A Peierls distortion of the Hubbard model on the ladder with unequal legs at n = 1

Spin-½ electrons move on an infinite one-dimensional lattice with sites A, B, C and D in each cell. Each cell's bonds, with the far end's cell offset in brackets, are of three types:
  α (one leg): A–C, C–A(1), with t = 1
  β (the other leg): B–D, D–B(1), with t = 0.7
  γ (rungs): A–B, C–D, with t = 0.25
Each site has three bonds.

  H = −Σ_bonds t T_ij + Σ_sites (U/2) q_i²,

with T_ij = Σ_σ (c†_iσ c_jσ + h.c.) and q_i = n_i − 1. Here U = 6. There is n = 1 electron per site, and e is the ground-state energy per site. A static distortion multiplies t by 1 + u on B–D, and by 1 − u on D–B(1), at an elastic cost Ku² per site, with |u| ≤ 1. For which K does the minimum of Φ = e(u) + Ku² provably lie at u ≠ 0, and where?

Bounds on e, Φ and |u| are rounded outwards (lower ones down, upper ones up), and the limits on K down. Gaps come from the printed numbers.

Lower bounds come from Anderson's argument. In a symmetry-averaged state equivalent terms have equal means, so one cell of H has the same mean as any cluster operator h with the same total coefficient for each type of term. That mean is at least the lowest level of h over all particle numbers, or the sum of these if several clusters share h. The equivalent sites are A ~ C and B ~ D. At u ≠ 0 only the symmetries that keep the distortion count, so some types split. The coefficients are optimized on the sites A0 C0 D0 A1 (I) and B0 C0 D0 B1 (II), and then on A0 B0 C0 D0 A1 B1 C1 D1, there with T_ij and S_i·S_j allowed on further pairs (S_i the spin at i), in 5 s a point. Sites are named by position, so B1 is site B of cell 1. Upper bounds are from matrix-product states of bond dimension up to 56. The gap between the two is given relative to the energy 0.321 that the undistorted trial state gains over uncorrelated sites, filled at random so as to minimize just the on-site terms. These have energy 0.

At u = 0, with sites numbered from 1 as listed, the coefficients on four sites round to
  h on I = −2(T_12 + T_24)/2 − 0.25 T_23 + 0.94(q_1² + q_4²)/2 + 5.07 q_2².
  h on II = −1.4(T_13 + T_34)/2 − 0.25 T_23 − 0.01 q_2² + 0.91(q_1² + q_4²)/2 + 5.09 q_3².
With 0, 1, 2, … electrons the lowest levels are about 6.01, 0.53, −0.78, −1.095, −1.099, −1.095, −0.78, 0.53, 6.01 on I; 5.99, 0.69, −0.24, −0.579, −0.575, −0.579, −0.24, 0.69, 5.99 on II. The proved minima give e ≥ [−1.0995 − 0.5788]/4 ≥ −0.420. A separate certificate, not shown, has less rounded coefficients, and its own minima over all particle numbers give −0.419.

At u = 0.5, the coefficients on four sites round to
  h on I = −T_12 − T_24 − 0.22 T_23 + 0.47 q_1² + 5.06 q_2² + 0.47 q_4².
  h on II = −1.05 T_13 − 0.35 T_34 − 0.28 T_23 + 1.42 q_1² + 4.58 q_3².
The levels are about 6.00, 0.53, −0.78, −1.091, −1.094, −1.091, −0.78, 0.53, 6.00 on I; 6.00, 1.07, −0.723, −0.732, −0.732, −0.732, −0.723, 1.07, 6.00 on II. The proved minima give e ≥ [−1.0941 − 0.7318]/4 ≥ −0.457.

The table's other lower bounds, including all those on 8 sites, come from separate certificates that are not shown. Unless stated otherwise, what follows uses the better lower bound in each row.
u | lower bound, 4 sites | lower bound, 8 sites | upper bound | gap
0 | −0.419 | −0.374 | −0.321 | 17%
0.1 | −0.420 | −0.376 | – | –
0.2 | −0.424 | −0.383 | −0.338 | 14%
0.3 | −0.432 | −0.394 | −0.351 | 13%
0.4 | −0.443 | −0.408 | −0.367 | 13%
0.5 | −0.457 | −0.424 | −0.384 | 12%
0.6 | −0.473 | −0.441 | −0.403 | 12%
0.8 | −0.511 | −0.481 | −0.444 | 12%
1 | −0.556 | −0.526 | – | –

The lattice distorts if some trial state has Φ below the lower bound at u = 0:
  u = 0.2: −0.338 is too high
  u = 0.3: −0.351 is too high
  u = 0.4: −0.367 is too high
  u = 0.5: (−0.374 + 0.384)/0.5² proves it for K < 0.040
  u = 0.6: (−0.374 + 0.403)/0.6² proves it for K < 0.080
  u = 0.8: (−0.374 + 0.444)/0.8² proves it for K < 0.109
So u ≠ 0 for every K < 0.109. The bound from four sites would reach K < 0.039. If the trial energy at u = 0 were exact, the limit would be 0.425.

A symmetry reverses u, and e is concave in u since H is linear in it. So between grid points e lies above the chords of the lower bounds. At K = 0.088 the best trial state has Φ ≤ −0.444 + 0.088 × 0.8² ≤ −0.387.
range of u | slope of the chord | Φ is at least | verdict
0 to 0.1 | −0.02 | −0.376 | excluded
0.1 to 0.2 | −0.07 | −0.380 | excluded
0.2 to 0.3 | −0.11 | −0.3861 | excluded
0.3 to 0.4 | −0.14 | −0.394 | possible
0.4 to 0.5 | −0.16 | −0.402 | possible
0.5 to 0.6 | −0.17 | −0.410 | possible
0.6 to 0.8 | −0.2 | −0.425 | possible
0.8 to 1 | −0.225 | −0.438 | possible
Solving for the crossings, and rounding outwards, leaves 0.31 ≤ |u| ≤ 1.

At K = 0.06, u = 0.8 gives Φ ≤ −0.405, which leaves 0.46 ≤ |u| ≤ 1. At K = 0.2, u = 0.4 gives Φ ≤ −0.335, which leaves |u| ≤ 0.95. At K = 0.5, u = 0 gives Φ ≤ −0.321, which leaves |u| ≤ 0.43.